Weighted clusters for the SU(3) Heisenberg model on the frustrated bilayer honeycomb lattice, J = (1, 1, 0.4)

SU(3) spins, each with three colours, sit on the infinite frustrated bilayer honeycomb lattice. Its 2D cell has four sites (A1 to A4), and A4(−1,0) is A4 shifted by (−1,0) cells. Each cell's 14 bonds form three symmetry classes:
class 1, J₁ = 1: A1–A4, A1–A4(−1,0), A1–A4(0,−1), A2–A3, A2–A3(1,0), A2–A3(0,1) (in a layer, making separate nets)
class 2, J₂ = 1: A1–A3, A2–A4 (rungs, making dimers)
class 3, J₃ = 0.4: A1–A2, A1–A2(−1,0), A1–A2(0,−1), A3–A4, A3–A4(−1,0), A3–A4(0,−1) (diagonals between the layers, making separate nets)
H = Σ J Pᵢⱼ counts each bond once. Pᵢⱼ swaps two sites' colours. Bound the ground-state energy per site, e.

Bounds are rounded outwards (lower ones down, upper ones up), and a tiny safety margin can shift even round values. Unless stated otherwise, gaps and percentages come from the printed numbers.

Let p₁, p₂, p₃ be the means of ⟨P⟩ over each class. Then e = 1.5 p₁ + 0.5 p₂ + 0.6 p₃. The contents of Young diagrams with at most three rows show 3p₁ + p₂ ≥ −2 on a four-arm star (A1, A3, A4, A4(−1,0), A4(0,−1)), 2p₁ + 2p₂ ≥ −2 on a square (A1, A2, A3, A4) and 6p₁ + p₂ + 6p₃ ≥ −3 on a complete multipartite graph of 1 + 1 + 6 sites (A1, A3, A2, A4, A2(−1,0), A2(0,−1), A4(−1,0), A4(0,−1)). Multiplying by 0.25, 0.075 and 0.1 and summing gives e ≥ −0.9500.

Any state bounds e from above. These repeat a unit along the given cell vectors, perhaps with commuting or disjoint gates on top, so that interval arithmetic can evaluate them on the infinite lattice.
optimized unit | repeated by | e ≤
four unentangled spins | (1,0) (0,1) | 0.2308
one 10-site and one 6-site cluster | (2,0) (0,2) | −0.2791
one 10-site and one 6-site cluster joined by four 3-site and two 2-site gates | (2,0) (0,2) | −0.3321

For Anderson's cluster bound, spread one cell's total couplings, 6 for p₁, 2 for p₂ and 2.4 for p₃, over the matching terms in a cluster, to make an operator W. Averaged over its symmetry copies, ⟨W⟩ = 4e in the ground state, so e ≥ λ/4 for its lowest eigenvalue λ. The weights can be tuned, and other terms added with weights that cancel over equivalent places, since neither changes that average. These are five of 33 clusters tried with tuned weights, each the best trade-off of bound and simplicity in its size range, except IV, picked as a weaker contrast:
I, A1 with four of its seven neighbours: A1, A3, A4, A4(−1,0), A4(0,−1)
II, A1 with six of its seven neighbours: A1, A4, A3, A4(−1,0), A4(0,−1), A2(−1,0), A2(0,−1)
III, a class-2 bond with its six neighbours: A1, A3, A2, A4, A2(−1,0), A2(0,−1), A4(−1,0), A4(0,−1)
IV, a class-3 bond with six of its ten neighbours: A1, A2, A3, A4, A1(1,0), A1(0,1), A2(−1,0), A2(0,−1)
V, A1 with its seven neighbours and two further sites: A1, A4, A3, A2, A4(−1,0), A4(0,−1), A2(−1,0), A2(0,−1), A1(1,−1), A1(−1,1)

The table has certified lower bounds on e, with the number of free weights in brackets. The gap is from a row's best bound to the best trial state's energy, relative to 1.1988, that state's depth below the infinite-temperature energy 13/15.
cluster | sites | bonds by class | equal weights | tuned weights | added pair terms | added three-site terms | gap | seconds
I | 5 | 3+1+3 | −1.2001 | none free | none free | none free | 72% | <0.1
II | 7 | 5+3+5 | −1.1137 | −0.7644 (5) | −0.7622 (8) | −0.7516 (22) | 35% | 0.6
III | 8 | 6+4+6 | −1.0381 | −0.7156 (1) | none free | −0.7154 (2) | 32% | 0.5
IV | 8 | 6+2+6 | −1.0391 | −0.8341 (3) | −0.8335 (4) | −0.7950 (9) | 39% | 0.8
V | 10 | 8+4+8 | −1.0410 | −0.6897 (10) | −0.6778 (17) | not run | 29% | 3
On V, tuned weights close 50% of the gap from −1.0410 and added pair terms 1.7%. The 7 sites of II beat the 8 of IV by 0.0434.

Number the sites of V from 1 to 10. Each row's terms share its weight evenly.
for | terms | equal weight | mean in a ground state of that W | tuned weight
p₁ | 1–2 | 0.75 | −0.787 | 1.038
p₁ | 1–5, 1–6 | 1.5 | −0.203 | 2.533
p₁ | 3–4 | 0.75 | −0.630 | 0.601
p₁ | 3–7, 3–8 | 1.5 | −0.410 | 1.342
p₁ | 5–10, 6–9 | 1.5 | −0.748 | 0.486
p₂ | 1–3 | 0.5 | 0.681 | 1.467
p₂ | 2–4 | 0.5 | −0.746 | 0.102
p₂ | 5–7, 6–8 | 1 | −0.843 | 0.431
p₃ | 1–4 | 0.3 | −0.297 | 0.448
p₃ | 1–7, 1–8 | 0.6 | 0.117 | 0.972
p₃ | 2–3 | 0.3 | 0.073 | 0.314
p₃ | 3–5, 3–6 | 0.6 | 0.137 | 0.696
p₃ | 7–10, 8–9 | 0.6 | −0.448 | −0.03
Equal weights let p₁ be −0.787 on 1–2 but −0.203 on the equivalent 1–5. Tuning gives these two terms the weights 1.0 and 1.3, and both means become −0.548 in a mixture of the tuned W's lowest states. For the Young diagrams [4,4,2], [4,3,3], [5,3,2], [6,3,1], [6,2,2], W's lowest levels are −2.7585, −2.7584, −2.7584, −2.7582, −2.7286, and no other sector goes below the least of them. With these rounded weights, interval Cholesky factorization proves W ≥ −2.7585, so e ≥ −0.6897.

That optimum still tells apart operators that the lattice makes equivalent. Added terms equalize the sets (a) and (b) in turn.
set | added terms | mean just before its turn | weight
(a) | P on 1–9, 1–10 | 0.376 | 0.35
(a) | P on 2–5, 2–6 | 0.135 | −0.12
(a) | P on 4–7, 4–8 | 0.042 | −0.12
(a) | P on 5–6 | 0.201 | −0.03
(a) | P on 7–8 | 0.165 | −0.08
(b) | P on 2–7, 2–8 | 0.559 | 0.08
(b) | P on 3–9, 3–10 | 0.512 | −0.13
(b) | P on 4–5, 4–6 | 0.550 | 0.02
(b) | P on 5–8, 6–7 | 0.554 | 0.03
The 13 earlier weights are now 1.08, 2.33, 0.73, 1.56, 0.3, 1.42, 0.12, 0.46, 0.4, 1, 0.32, 0.68, 0. With this rounding, W ≥ −2.7119, so e ≥ −0.6780, a gain of 0.0117. With unrounded weights, the two steps bring 94% and 6% of the gain. The table's −0.6778 comes from a separate certificate, with the weights tuned to seven decimals.

The best lower bound is the table's entry for V with added pair terms, whose certificate isn't printed. So −0.6778 ≤ e ≤ −0.3321, which is 0.5629 to 0.9086 below the unentangled state's 0.2308.
uncertified mean | optimum of cluster V | best trial state | difference × coefficient in e
p₁ | −0.5146 | −0.1711 | 0.5153
p₂ | −0.1101 | −0.2553 | −0.0726
p₃ | 0.2487 | 0.0869 | −0.0971
The last column adds up to 0.3456, which differs from cluster V's gap of 0.3457 owing to rounding.

Retuning cluster III, without added terms, at other values of J₂ gives these bounds, beside its uncertified means:
J₂ | e ≥ | p₁ | p₂ | p₃
0.25 | −0.8036 | −0.65 | 0.53 | 0.17
0.5 | −0.7518 | −0.65 | 0.30 | 0.26
0.75 | −0.7208 | −0.64 | 0.16 | 0.30
1.25 | −0.7386 | −0.54 | −0.24 | 0.36
1.5 | −0.7742 | −0.52 | −0.33 | 0.42
2 | −0.8708 | −0.47 | −0.41 | 0.41